Building a superpotential for the cosh potential, one function at a time

In the continuum in three dimensions, H = −∇² + V(r) (ħ = 1, mass ½), with V(r) = 50 cosh(r). Bound the lowest level E with ℓ = 3 and with ℓ = 6 by factorizing H. Errors are relative to the kinetic energy.

Bounds are rounded outwards (lower ones down, upper ones up). Errors come from the printed numbers, unless stated otherwise; those marked "under" are worst cases, rounded up.

For ℓ = 3 and any φ(r), let A = d/dr − 4/r + φ. On reduced radial functions H = A†A + L, where L = V + φ′ + 8φ/r − φ², so E ≥ inf L (Barta), as A†A ≥ 0. If the solution of Au = 0 has a finite norm and energy, it gives the upper bound ⟨L⟩. Maximizing inf L is a convex problem. Of 27 candidate terms, each step adds the one that does best and can be rounded and proved in interval arithmetic, with near ties going to the shorter formula. A few of the others, picked by rank, are compared with it, using unrounded and uncertified optima. The tables give each step's bounds, L at a few radii, and the time to round and prove the lower bound. Errors are measured from the middle of the node count's interval.

1. Alone, r/√(4 + r²) leaves an error of 5.6%. Using r/(4 + r²) instead would make it 1.7 times as large, and using r e^(−0.25r²) instead would make it 2.0 times as large. With φ = 11.6r/√(4 + r²), L = 50 cosh(r) + 104.4/√(4 + r²) − 134.56r²/(4 + r²) − 11.6r²/(4 + r²)^(3/2) ≥ 95.6, tightest at r ≈ 0.92. Here u = r⁴ exp(−11.6√(4 + r²)).
2. Adding r e^(−0.25r²) removes 99% of the error. That gain would be 86% as large with r/(4 + r²), under 1% with 1/√r and under 1% with a constant. With φ = 23.3r/√(4 + r²) − 6.416r e^(−0.25r²), L = 50 cosh(r) + 209.7/√(4 + r²) − 542.89r²/(4 + r²) − 23.3r²/(4 + r²)^(3/2) − 57.744e^(−0.25r²) + 3.208r²e^(−0.25r²) + 298.9856r²e^(−0.25r²)/√(4 + r²) − 41.165056r²e^(−0.5r²) ≥ 96.9585, tightest at r ≈ 0.75 and 1.2. Here u = r⁴ exp(−23.3√(4 + r²) − 12.832e^(−0.25r²)).
3. Adding r e^(−4r²) removes 33% of the error. That gain would be 70% as large with r/√(0.25 + r²), under 1% with 1/√r and under 1% with a constant. With φ = 23.26r/√(4 + r²) − 6.3933r e^(−0.25r²) − 0.018r e^(−4r²), φ′ = 93.04/(4 + r²)^(3/2) + 3.19665(r² − 2)e^(−0.25r²) + 0.018(8r² − 1)e^(−4r²) and L ≥ 96.9612, tightest at r ≈ 0.75 and 1.2.
4. Adding r/√(0.04 + r²) removes 36% of the error. That gain would be 89% as large with r/(0.25 + r²). With φ = 23.4r/√(4 + r²) − 6.56r e^(−0.25r²) − 0.133r e^(−4r²) + 0.0713r/√(0.04 + r²), φ′ = 93.6/(4 + r²)^(3/2) + 3.28(r² − 2)e^(−0.25r²) + 0.133(8r² − 1)e^(−4r²) + 0.3565/(1 + 25r²)^(3/2) and L ≥ 96.9632, tightest at r ≈ 0.85 and 1.2.

A validated node count gives 96.9667427 < E < 96.9667428, with a kinetic energy near 24.4.
step | lower | error | upper | error | L(0.4) | L(0.67) | L(0.88) | L(1) | L(1.1) | time
1 | 95.6 | 5.6% | 97.14 | 0.71% | 99.8 | 97.0 | 95.7 | 95.9 | 96.7 | 30 ms
2 | 96.9585 | 0.034% | 96.966768 | 0.00010% | 97.0158 | 96.9613 | 96.9627 | 96.9659 | 96.9633 | 90 ms
3 | 96.9612 | 0.023% | 96.966776 | 0.00014% | 96.9735 | 96.9624 | 96.9632 | 96.9643 | 96.9624 | 0.2 s
4 | 96.9632 | 0.015% | 96.966760 | 0.000071% | 96.9870 | 96.9651 | 96.9634 | 96.9652 | 96.9655 | 0.3 s

Refitting without one term multiplies the final unrounded error by 650 (r/√(4 + r²)), 330 (r e^(−0.25r²)), 2.0 (r e^(−4r²)) and 1.5 (r/√(0.04 + r²)). At step 4 the dual optimum (uncertified), the lowest-energy distribution that these terms can't rule out, puts probabilities 0.14, 0.63 and 0.23 at r ≈ 0.531, 0.845 and 1.21. Its ⟨r⟩ ≈ 0.885 and ⟨V⟩ ≈ 72.4 compare with the true 0.887 and 72.5.

For ℓ = 6, L = V + φ′ + 14φ/r − φ².

1. Alone, r/√(25 + r²) leaves an error of 2.0%. Using r/(25 + r²) instead would make it 1.3 times as large, and using r e^(−0.04r²) instead would make it 1.4 times as large. With φ = 28.5r/√(25 + r²), L = 50 cosh(r) + 427.5/√(25 + r²) − 812.25r²/(25 + r²) − 28.5r²/(25 + r²)^(3/2) ≥ 129.1, tightest at r ≈ 1.2. Here u = r⁷ exp(−28.5√(25 + r²)).
2. Adding r e^(−0.04r²) removes 98% of the error. That gain would be 95% as large with r/(25 + r²). With φ = 104.4r/√(25 + r²) − 15.551r e^(−0.04r²), L = 50 cosh(r) − 233.265e^(−0.04r²) + 1.24408r²e^(−0.04r²) + 1566/√(25 + r²) − 241.833601r²e^(−0.08r²) + 3247.0488r²e^(−0.04r²)/√(25 + r²) − 10899.36r²/(25 + r²) − 104.4r²/(25 + r²)^(3/2) ≥ 129.932, tightest at r ≈ 1.2. Here u = r⁷ exp(−104.4√(25 + r²) − 194.3875e^(−0.04r²)).
3. Adding r/(25 + r²) removes 96% of the error. That gain would be 99% as large with r e^(−0.25r²). With φ = 102.7r/√(25 + r²) − 21.1r e^(−0.04r²) + 147.276r/(25 + r²), φ′ = 2567.5/(25 + r²)^(3/2) + 0.844(2r² − 25)e^(−0.04r²) − 147.276(5 + r)(r − 5)/(25 + r²)² and L ≥ 129.94603, tightest at r ≈ 0.96 and 1.4.

A validated node count gives 129.9466618 < E < 129.9466619, with a kinetic energy near 42.3.
step | lower | error | upper | error | L(0.6) | L(0.92) | L(1.1) | L(1.3) | L(2) | time
1 | 129.1 | 2.0% | 130.003 | 0.13% | 132.55 | 130.00 | 129.17 | 129.51 | 154.73 | 30 ms
2 | 129.932 | 0.035% | 129.946690 | 0.000067% | 129.952 | 129.948 | 129.938 | 129.934 | 131.15 | 0.1 s
3 | 129.94603 | 0.0015% | 129.94666207 | under 7×10⁻⁷% | 129.95101 | 129.94612 | 129.94636 | 129.94643 | 130.135 | 0.2 s

At step 3 the dual optimum (uncertified), the lowest-energy distribution that these terms can't rule out, puts probabilities 0.653 and 0.347 at r ≈ 0.993 and 1.41. Its ⟨r⟩ ≈ 1.14 and ⟨V⟩ ≈ 87.8 compare with the true 1.14 and 87.7.

These factorizations alone put the excitation energy between 32.9792 and 32.9835.